Bounds on ground-state correlations in the t–J–V model on the zigzag ladder at n = 5/6

Spin-½ electrons move on an infinite one-dimensional lattice, and the operators c are projected so that no site is doubly occupied. The bonds are of two types:
  α (first neighbours): j–(j+1)
  β (second neighbours): j–(j+2)
Each site has four bonds.

  H = Σ_bonds [−t T_ij + V n_i n_j + J(S_i·S_j − (1/4) n_i n_j)],

with T_ij = Σ_σ (c†_iσ c_jσ + h.c.), n_i = n_i↑ + n_i↓ and S_i the spin at i. Here t = −1, V = 3 and J = 0.5. There are n = 5/6 electrons per site, and e is the ground-state energy per site. What can be proved about ⟨S_0·S_2⟩ and ⟨n_0 n_1⟩ and about other local means, in any ground state averaged over the translations and point symmetries of H?

Bounds and proved ranges are rounded outwards (lower ends down, upper ends up). Percentages and ratios come from the printed numbers.

Averaging also over spin rotations changes none of the means bounded here. The state's expectation values (moments) have the given density, and obey four more kinds of constraint. Minimizing and maximizing a mean over all symmetric moments that do so is a semidefinite program, whose dual certifies the range.

Positivity: ⟨O†O⟩ ≥ 0 for every O on one bond, and for all linear combinations of the following. Operators are taken from windows: those of radius 0 to 4, counted in bonds, around the sites 0 1 hold 2, 6, 10, 14 and 18 sites. The largest supplies c_i. That of radius 1 supplies S_i; n_i; c†_i c_j; c_i c_j; ñ_i c_j; S_i c_j; S_i S_j; S_i c_l; ñ_i c_l. Here a pair i, j is a bond; l is two bonds from i; ñ_i = n_i − 2/3. Adjoints and all spin components are included. Positivity is also imposed for all O on the sites 0 1 2 3 4. These involve 540 moments and give e ≥ 3.1443.

Energy: a ground state lies below every trial state. Uncorrelated sites, filled at random, have energy 575/144. A Fermi sea with one fixed spin direction on each site in a quadrupled cell (a net spin of 0.24 per site, densities that differ by up to 0.19 on equivalent sites) gives e ≤ 3.4296. Matrix-product states of bond dimension 16, 40 and 100 give e ≤ 3.2349, 3.2270 and 3.2248. So the moments' energy is held below 3.2248.

Stationarity: ⟨[H, O]⟩ = 0 for every number-conserving O. A search among O of low degree gave eight independent equations with no new moments.

Stability: the state is a ground state of H − μN for some chemical potential μ, so ⟨O†[H − μN, O]⟩ ≥ 0. This is imposed for linear combinations of one-site operators from the window of radius 1. Since μ is unknown, they have to conserve N. For Hermitian O it is the sum rule ⟨[O, [H, O]]⟩ ≥ 0:
  O = n_0 gives −2⟨T_01⟩ − 2⟨T_02⟩ ≥ 0;
  O = Sᶻ_0 gives −0.5⟨T_01⟩ − (2/3)⟨S_0·S_1⟩ − 0.5⟨T_02⟩ − (2/3)⟨S_0·S_2⟩ ≥ 0.

The table has the proved ranges as constraints are added, and then as some are weakened again.
constraints | ⟨S_0·S_2⟩ | ⟨n_0 n_1⟩ | seconds
single bonds and energy | −0.594 to 0.178 | 0.6666 to 0.7907 | <0.1
positivity and energy | −0.364 to 0.049 | 0.6666 to 0.6853 | 4
+ stationarity | −0.360 to 0.048 | 0.6666 to 0.6844 | 4
+ stability | −0.360 to 0.048 | 0.6666 to 0.6844 | 5
all four, with the mean-field ceiling 3.4296 | −0.378 to 0.173 | 0.6666 to 0.7172 | 4
no energy ceiling | −0.417 to 0.194 | 0.6666 to 0.8334 | 3
no energy ceiling and no stability | −0.417 to 0.209 | 0.6666 to 0.8334 | 3
For ⟨S_0·S_2⟩, stationarity narrows the range by 1.2%. With no ceiling it is 1.5 times as wide. For ⟨n_0 n_1⟩, stationarity narrows the range by 4.8%. With no ceiling it is 9.4 times as wide.

With all constraints, the proved ranges are these, beside uncertified values.
mean | bonds apart | proved range | best trial state | mean field
⟨T_01⟩ | 1 | −0.324 to −0.113 | −0.276 | −0.231
⟨T_02⟩ | 1 | −0.323 to −0.142 | −0.223 | −0.213
⟨T_04⟩ | 2 | −0.230 to 0.290 | 0.057 | −0.138
⟨T_03⟩ | 2 | −0.214 to 0.254 | 0.066 | −0.143
⟨T_05⟩ | 3 | −0.275 to 0.338 | 0.027 | −0.050
⟨S_0·S_2⟩ | 1 | −0.360 to 0.048 | −0.256 | −0.003
⟨S_0·S_1⟩ | 1 | −0.213 to 0.098 | 0.010 | 0.021
⟨S_0·S_3⟩ | 2 | −0.369 to 0.145 | −0.106 | 0.023
⟨S_0·S_4⟩ | 2 | −0.429 to 0.168 | 0.037 | 0.174
⟨S_0·S_5⟩ | 3 | −0.553 to 0.250 | 0.085 | 0.025
⟨n_0 n_1⟩ | 1 | 0.6666 to 0.6844 | 0.6679 | 0.6684
⟨n_0 n_2⟩ | 1 | 0.666 to 0.684 | 0.670 | 0.676
⟨n_0 n_3⟩ | 2 | 0.666 to 0.721 | 0.682 | 0.682
⟨n_0 n_4⟩ | 2 | 0.666 to 0.741 | 0.690 | 0.695
⟨n_0 n_5⟩ | 3 | 0.607 to 0.788 | 0.698 | 0.690

The sign of the spin correlation is left open for ⟨S_0·S_2⟩, ⟨S_0·S_1⟩, ⟨S_0·S_3⟩, ⟨S_0·S_4⟩ and ⟨S_0·S_5⟩. The ranges exclude the mean-field value of ⟨S_0·S_4⟩. The energy itself is known to 10% of the 0.7683 gained over the uncorrelated sites: 3.1443 ≤ e ≤ 3.2248.